Lower bounds from smaller clusters, for a biexciton with hole masses 8 and 1 and electron masses 8 and 1 in a plane

Four point charges move in a continuous plane, with H = Σ pᵢ²/2mᵢ + Σᵢ<ⱼ qᵢqⱼ/rᵢⱼ and ħ = 1. Particles 1 to 4 have charges +1, −1, +1, −1 and masses 8, 8, 1, 1. E is the bottom of the spectrum, at zero total momentum. Labels such as 12 name groups of particles. Bound E by splitting H.

Bounds are rounded outwards (lower ones down, upper ones up). Gaps, and percentages of them, come from the printed numbers.

If H is split into pieces, E is at least the sum of their ground energies. An attraction −g/r with kinetic energy νk²/2, where the momentum k is conjugate to the separation, has the ground energy −2g²/ν. An isolated pair has ν = 1/mᵢ + 1/mⱼ:
attracting pairs | g | ν | energy alone
12 | 1 | 0.25 | −8
14, 23 | 1 | 1.125 | −16/9
34 | 1 | 2 | −1

Drop the repulsions (13, 24) and divide each particle's kinetic energy equally among its attractions. Rounded down, the pairs get ν₁₂ = 0.125; ν₁₄ = ν₂₃ = 0.5625; ν₃₄ = 1, so E ≥ −2[1/0.125 + 2 × 1/0.5625 + 1/1] ≥ −25.112. Better, particle 1 gives all to 12; 2 gives all to 12; 3 gives 0.67 to 23 and 0.33 to 34; 4 gives 0.67 to 14 and 0.33 to 34. Then ν₁₂ = 0.25; ν₁₄ = ν₂₃ = 0.67; ν₃₄ = 0.66, and E ≥ −2[1/0.25 + 2 × 1/0.67 + 1/0.66] ≥ −17.001.

At zero total momentum p₁ can be eliminated, and any combination Σcₙpₙ with cⱼ − cᵢ = 1 (and c₁ = 0) is conjugate to the separation of i and j. A semidefinite program picks
k₁₂ = p₂ + 0.58p₃ + 0.42p₄, ν₁₂ = 0.246
k₁₄ = 0.04p₂ + 0.22p₃ + p₄, ν₁₄ = 0.803
k₂₃ = −0.04p₂ + 0.96p₃ + 0.18p₄, ν₂₃ = 0.803
k₃₄ = −0.01p₂ − 0.5p₃ + 0.5p₄, ν₃₄ = 1.008
To three decimals, Σνk² is 0.249p₂² + 1.114p₃² + 1.124p₄² + 0.248p₂·p₃ + 0.249p₂·p₄ + 0.247p₃·p₄, and twice the kinetic energy is 0.25p₂² + 1.125p₃² + 1.125p₄² + 0.25p₂·p₃ + 0.25p₂·p₄ + 0.25p₃·p₄. Unrounded, the latter minus the former is positive semidefinite. So E ≥ −2[1/0.246 + 2 × 1/0.803 + 1/1.008] ≥ −15.096.

A triple can also keep part of a repulsion. Each takes a positive part of the kinetic form, which fixes its three ν (rounded here, with their shares of the isolated values; the rest of each is spent in triples that lack that pair). Its energy is at least inf (hφ)/φ for its Hamiltonian h and any φ > 0 (Barta). Here log φ is a polynomial of 255 terms in compactified distances, and Bernstein expansions verify the infimum. With optimized shares:
124 (and likewise 123): potential −0.5/r₁₂ − 0.95/r₁₄ + 0.95/r₂₄, with ν₁₂ = 0.1250 (50%), ν₁₄ = 0.4915 (44%), ν₂₄ = 0.3327 (30%). Its pair 12 alone would have −4.000, and the triple is above −4.0407.
234 (and likewise 134): potential −0.05/r₂₃ − 0.5/r₃₄ + 0.05/r₂₄, with ν₂₃ = 0.2877 (26%), ν₃₄ = 0.9610 (48%), ν₂₄ = 0.2051 (18%). Its pair 34 alone would have −0.5203, and the triple is above −0.5281.
So E ≥ −2 × 4.0407 − 2 × 0.5281 ≥ −9.138.

From above, the separately calculated fragments 12 + 34 give E ≤ −9.000, which 200 correlated Gaussians don't improve. Relative to that energy:
pieces | E ≥ | gap | seconds
pairs, equal shares | −25.112 | 179% | –
pairs, tuned shares | −17.001 | 89% | –
pairs, mixed momenta | −15.096 | 68% | 0.03
triples | −9.138 | 1.5% | 65
Thus −9.138 ≤ E ≤ −9.000, from the row for triples. Triples close 98% of the gap that pairs leave.

The rest is uncertified. The triples' own trial energies add up to −9.065, so up to about 53% of their gap comes from bounding them, and the rest from the splitting. With the repulsions dropped, the best triples would give about −14.7. The last column is the loss, relative to |E|, of the best splitting without that triple and its copies.
triple | loss without it
124 (×2) | 30%
234 (×2) | under 0.5%